Does a four-body molecule of mass ratio 100 lie below its two atoms?

In the 3D continuum and in atomic units, two particles of mass 100 and charge 1 and two of mass 1 and charge −1 interact by Coulomb forces alone. No exchange symmetry is imposed. Bound E, the bottom of the spectrum at zero total momentum.

Final and intermediate bounds are rounded outwards (lower ones down, upper ones up), with their coefficients rounded in the safe direction. Percentages come from the printed bounds, and any after "at least" is rounded down.

1. Hylleraas and Ore's state. Call the positive particles 3 and 4, a distance R apart. Take ψ = φ + χ, with φ = exp(−(7r₁₃ + r₁₄ + 7r₂₄ + r₂₃)/2) and χ the same with 1 and 2 swapped. ψ is also unchanged by swapping 3 with 4, or (1, 2) with (3, 4). So the two repulsions, the four attractions and the four ⟨p²⟩ are each equal, and χ² counts as φ². At fixed R the integrals over 1 and 2 factor into convolutions, here divided by 4π.
For φ², in units of 1/13824, e^(−7r) with e^(−r) gives f = −(7/R − 84)e^(−R) + (7/R + 12)e^(−7R). A factor 1/r on the first gives g = −(12/R − 288)e^(−R) + (12/R)e^(−7R) and one on the second gives h = (84/R)e^(−R) − (84/R + 288)e^(−7R).
The norm is ∫f²R² ≈ 1510.337, each repulsion is ∫f²R = 131931/98 + 49·ln(16/7) ≈ 1386.742, and the attractions are ∫fgR² = 527067/98 and ∫fhR² = 960093/686. By parts, each p² gives (7∫fgR² + ∫fhR²)/2 = 6696594/343.
For φχ, in units of 1/768, e^(−4r) with e^(−4r) gives f = (3 + 12R + 16R²)e^(−4R). A factor 1/r on the first gives g = (12 + 48R)e^(−4R).
The norm is ∫f²R² = 297/512, each repulsion is ∫f²R = 75/64, and the attractions are ∫fgR² = 189/128. With θ the angle at 1, ∇₁φ·∇₁χ = (7/2 + (25/2)·cos θ)φχ, and by parts 1 + cos θ averages like 1/(2r₁₃). So each p² gives (25/4)∫fgR² − 9∫f²R² = 513/128.
Adding them with the weights 1 and (18)², the squared ratio of their units, ⟨pᵢ²⟩ ≤ 12.2607 for all four, and the four attractions less the two repulsions are at least 7.02847. As Σ 1/(2mᵢ) = 1.01, the best dilation gives E ≤ −7.02847²/(4·1.01·12.2607) ≤ −0.9972.

2. Equal shares. Drop the repulsions, and let each particle split its kinetic energy equally among its attractive pairs. Each of the 4 pairs is a hydrogen atom, ak² − 1/r ≥ −1/(4a), where k is conjugate to r and a = 1/400 + 1/4 = 0.2525. So E ≥ −4/(4·0.2525) = −400/101 ≥ −3.9604.

3. Tuned shares. Write the momenta as Q/2 + uᵢ for the positive particles and −Q/2 + vⱼ for the negative ones, where Σ uᵢ = Σ vⱼ = 0. Let S = Σ uᵢ² and S′ = Σ vⱼ². The commutators of rᵢⱼ with uᵢ, −vⱼ and Q are 1/2, 1/2 and 1 times the canonical one. The kinetic energy is S/200 + S′/2 + 0.2525Q². Since (1/2)·0.095 + (1/2)·0.95 + 0.4775 = 1, k = 0.095uᵢ − 0.95vⱼ + 0.4775Q is conjugate to rᵢⱼ, and Σ k² ≤ 0.01805S + 1.805S′ + 0.91203Q². With a = 0.276, aΣ k² is at most the kinetic energy, term by term, so E ≥ −4/(4·0.276) = −250/69 ≥ −3.6232.

4. Onsager's argument. Split 1/r = w + s with s = δ/(e^(δr) − 1). At wavenumber cδ, w's Fourier transform is proportional to 1/c² − Σ 2n/(n² + c²)², which is positive (Mathieu). So Σ qᵢqⱼw ≥ 0 with i = j included, and w(0) = δ/2. The w terms of all pairs are at least −(2 + 2)δ/4. Of the s terms keep only the attractions, with the last step's a and Hulthén's ak² − s ≥ −(1 − aδ)²/(4a):
E ≥ −4(1 − 0.276δ)²/(4·0.276) − δ ≥ −3.6232 + δ − 0.276δ². At δ = 1.8, E ≥ −2.7175.

Result: −2.7175 ≤ E ≤ −0.9972. Relative to the binding of two separate atoms, 100/101, the gaps are 299% (equal shares), 265% (tuned shares) and 174% (Onsager). Two separate atoms of reduced mass 100/101 have the energy −100/101. The trial state is at least 0.71% lower, so the system can't split that way (an ion and a free particle aren't examined). Both energies scale with the reduced mass, so that holds at every mass ratio.